Weighted cluster bounds for the t–J model on the dimerized chain at n = 2/3

Spin-½ electrons move on an infinite one-dimensional lattice with sites A and B in each cell, and the operators c are projected so that no site is doubly occupied. Each cell's bonds, with the far end's cell offset in brackets, are of two types:
  α (strong): A–B, with t = 1, J = 2
  β (weak): B–A(1), with t = 0.3, J = 0.18
Each site has two bonds.

  H = Σ_bonds [−t T_ij + J(S_i·S_j − (1/4) n_i n_j)],

with T_ij = Σ_σ (c†_iσ c_jσ + h.c.), n_i = n_i↑ + n_i↓ and S_i the spin at i. There are n = 2/3 electrons per site, or 4/3 per cell, and e is the ground-state energy per site. How well do clusters of 2 to 10 sites bound e from below?

Bounds are rounded outwards (lower ones down, upper ones up). Unless stated otherwise, gaps and percentages come from the printed numbers.

Single bonds. Sharing each site's terms equally among its bonds writes H − μ Σ n_i, with μ = −0.6, as a sum of two-site operators h.
  α, 1 per cell: h = −T_12 + 2 S_1·S_2 − 0.5 n_1 n_2 + 0.3(n_1 + n_2). With N = 0 to 2 electrons the lowest levels are 0, −0.7 and −1.4.
  β, 1 per cell: h = −0.3 T_12 + 0.18 S_1·S_2 − 0.045 n_1 n_2 + 0.3(n_1 + n_2). The levels are 0, 0 and 0.42.
A cell has ⟨Σ n_i⟩ = 4/3, so e ≥ [−1.4 + 0 − 0.6 × 4/3]/2 = −1.1000.

Upper bounds come from trial states. Uncorrelated sites, filled at random, have energy −109/900. A Fermi sea with one fixed spin direction on each site in a tripled cell (hardly any net spin, densities that differ by up to 0.51 on equivalent sites) gives e ≤ −0.51883. Matrix-product states of bond dimension 16, 40 and 100 give e ≤ −0.73786, −0.73868 and −0.73882. A gap is the distance from a lower bound to −0.73882, relative to the energy −109/900 + 0.73882 ≈ 0.61771 gained over the uncorrelated sites.

Anderson's clusters. Averaging a ground state over the lattice's symmetries keeps its energy and gives equivalent terms equal means. All sites are equivalent. So if a cluster operator h has the same total coefficient, for each type of term, as one cell of H − μ Σ n_i, then 2e − (4/3)μ = ⟨h⟩, which is at least the lowest level λ of h over all sectors of particle number and Sᶻ. Each bound has its own best μ, and a cluster's means refer to a mixture of the lowest states of h with the right density. The table gives the lower bound on e when each total is shared equally, and when the shares are optimized. Sites are named by position, so B1 is site B of cell 1.
row | sites | bonds | largest sector | equal weights | optimized | gap | seconds
(a) | A0 B0 A1 | 1α 1β | 6 | −1.02948 | −0.79667 | 9.4% | <0.1
(b) | A0 B0 A1 B1 | 2α 1β | 12 | −0.75570 | −0.75516 | 2.6% | <0.1
(c) | A0 B0 A1 B1 A2 | 2α 2β | 30 | −0.87402 | −0.75088 | 2.0% | 0.2
(d) | A0 B0 A1 B1 A2 B2 | 3α 2β | 90 | −0.75753 | −0.75070 | 1.9% | 0.2
(e) | A0 B0 A1 B1 A2 B2 A3 | 3α 3β | 210 | −0.83108 | −0.74635 | 1.2% | 0.6
(f) | A0 B0 A1 B1 A2 B2 A3 B3 | 4α 3β | 560 | −0.74704 | −0.74327 | 0.72% | 0.7
(g) | A0 B0 A1 B1 A2 B2 A3 B3 A4 | 4α 4β | 1680 | −0.81000 | −0.74305 | 0.68% | 5
(h) | A0 B0 A1 B1 A2 B2 A3 B3 A4 B4 | 5α 4β | 4200 | −0.74603 | −0.74193 | 0.50% | 8
With equal weights (c), (d), (e) and (g) each lose to some smaller cluster. Optimized, (f) with 8 sites beats every equal-weight row.

Number the sites as listed, from 1. Row (a) has bonds α 12, β 23. Its optimized weights, at μ = −0.69, round to
  h = −T_12 − 0.3 T_23 + 2 S_1·S_2 + 0.18 S_2·S_3 − 0.5 n_1 n_2 − 0.045 n_2 n_3 + 0.87 n_1 + 0.75 n_2 − 0.24 n_3.
With 0, 1, 2, … electrons the lowest levels are about 0.00, −0.45, −0.673, −0.668. The proved minimum gives e ≥ [−0.67339 − 0.69 × 4/3]/2 ≥ −0.79670. A separate certificate, not shown, has less rounded coefficients, and its own minimum over all particle numbers gives −0.79667.

Row (b) has bonds α 12 34, β 23. Its optimized weights, at μ = −0.81, round to
  h = −(T_12 + T_34)/2 − 0.3 T_23 + 2(S_1·S_2 + S_3·S_4)/2 + 0.18 S_2·S_3 − 0.5(n_1 n_2 + n_3 n_4)/2 − 0.045 n_2 n_3 + 0.72(n_1 + n_4)/2 + 0.9(n_2 + n_3)/2.
The levels are about 0.00, −0.26, −0.431, −0.423, −0.428. The proved minimum gives e ≥ [−0.43138 − 0.81 × 4/3]/2 = −0.75569. A separate certificate with less rounded coefficients gives −0.75516.

Row (c) has bonds α 12 34, β 23 45. Its optimized weights, at μ = −0.826, round to
  h = −0.441 T_12 − 0.559 T_34 − 0.216 T_23 − 0.084 T_45 + 0.862 S_1·S_2 + 1.138 S_3·S_4 + 0.176 S_2·S_3 + 0.004 S_4·S_5 − 0.211 n_1 n_2 − 0.289 n_3 n_4 + 0.042 n_2 n_3 − 0.087 n_4 n_5 + 0.363 n_1 + 0.29 n_2 + 0.43 n_3 + 0.536 n_4 + 0.033 n_5.
The levels are about 0.00, −0.23, −0.379, −0.400, −0.401, −0.396. The proved minimum gives e ≥ [−0.40054 − 0.826 × 4/3]/2 ≥ −0.75094. A separate certificate with less rounded coefficients gives −0.75088.

Row (f) has bonds α 12 34 56 78, β 23 45 67. In its certificate, at μ = −0.886, h is the sum over rows of the coefficient times the average of the operators.
operators | equal share | mean at equal shares (uncertified) | optimized coefficient, rounded
T_ij on α bonds, total −1:
  T_12, T_78 | 1/2 | 0.31 | −0.264
  T_34, T_56 | 1/2 | 0.48 | −0.736
T_ij on β bonds, total −0.3:
  T_23, T_67 | 2/3 | 0.46 | −0.167
  T_45 | 1/3 | 0.56 | −0.133
S_i·S_j on α bonds, total 2:
  S_1·S_2, S_7·S_8 | 1/2 | −0.44 | 0.524
  S_3·S_4, S_5·S_6 | 1/2 | −0.25 | 1.476
n_i n_j on α bonds, total −0.5:
  n_1 n_2, n_7 n_8 | 1/2 | 0.59 | −0.113
  n_3 n_4, n_5 n_6 | 1/2 | 0.34 | −0.387
S_i·S_j on β bonds, total 0.18:
  S_2·S_3, S_6·S_7 | 2/3 | −0.06 | 0.098
  S_4·S_5 | 1/3 | −0.06 | 0.082
n_i n_j on β bonds, total −0.045:
  n_2 n_3, n_6 n_7 | 2/3 | 0.39 | −0.008
  n_4 n_5 | 1/3 | 0.26 | −0.037
n_i, total 1.772:
  n_1, n_8 | 1/4 | 0.76 | 0.23
  n_2, n_7 | 1/4 | 0.75 | 0.205
  n_3, n_6 | 1/4 | 0.59 | 0.653
  n_4, n_5 | 1/4 | 0.58 | 0.684
The levels are about 0.00, −0.12, −0.23, −0.274, −0.305, −0.305, −0.305, −0.282, −0.275. The proved minimum gives e ≥ [−0.30546 − 0.886 × 4/3]/2 ≥ −0.74340. A separate certificate with less rounded coefficients gives −0.74327. Equal weights let ⟨n_1 n_2⟩ exceed ⟨n_3 n_4⟩ by 0.25, and the optimum brings both to about 0.44.

Reweighting (f) gains 0.00377, or 46% of its gap at equal weights. By the unrounded bounds of separate runs, reweighting only S_i·S_j gives 69% of that gain, only n_i n_j gives 66%, only n_i gives 55% and only T_ij gives 38%. Reweighting all but S_i·S_j gives 80%, all but n_i n_j gives 99%, all but n_i gives 92% and all but T_ij gives 86%.

The gap 0.00445 of (f) splits among the terms of H by the difference of their uncertified means:
term | coefficient per site | mean in the bound | in the best trial state | part of the gap
T_ij on α bonds | −0.5 | 0.43919 | 0.43644 | 0.0014
T_ij on β bonds | −0.15 | 0.46230 | 0.43456 | 0.0042
S_i·S_j on α bonds | 1 | −0.32925 | −0.33054 | −0.0013
n_i n_j on α bonds | −0.25 | 0.44482 | 0.44625 | −0.0004
S_i·S_j on β bonds | 0.09 | −0.05702 | −0.04937 | 0.0007
n_i n_j on β bonds | −0.0225 | 0.38819 | 0.39462 | −0.0001

Result: −0.74193 ≤ e ≤ −0.73882, a gap of 0.50%. The lower bound comes from row (h), by a separate certificate that is not shown. The best mean-field energy found, −0.51883, is too high by 0.21999 to 0.22310.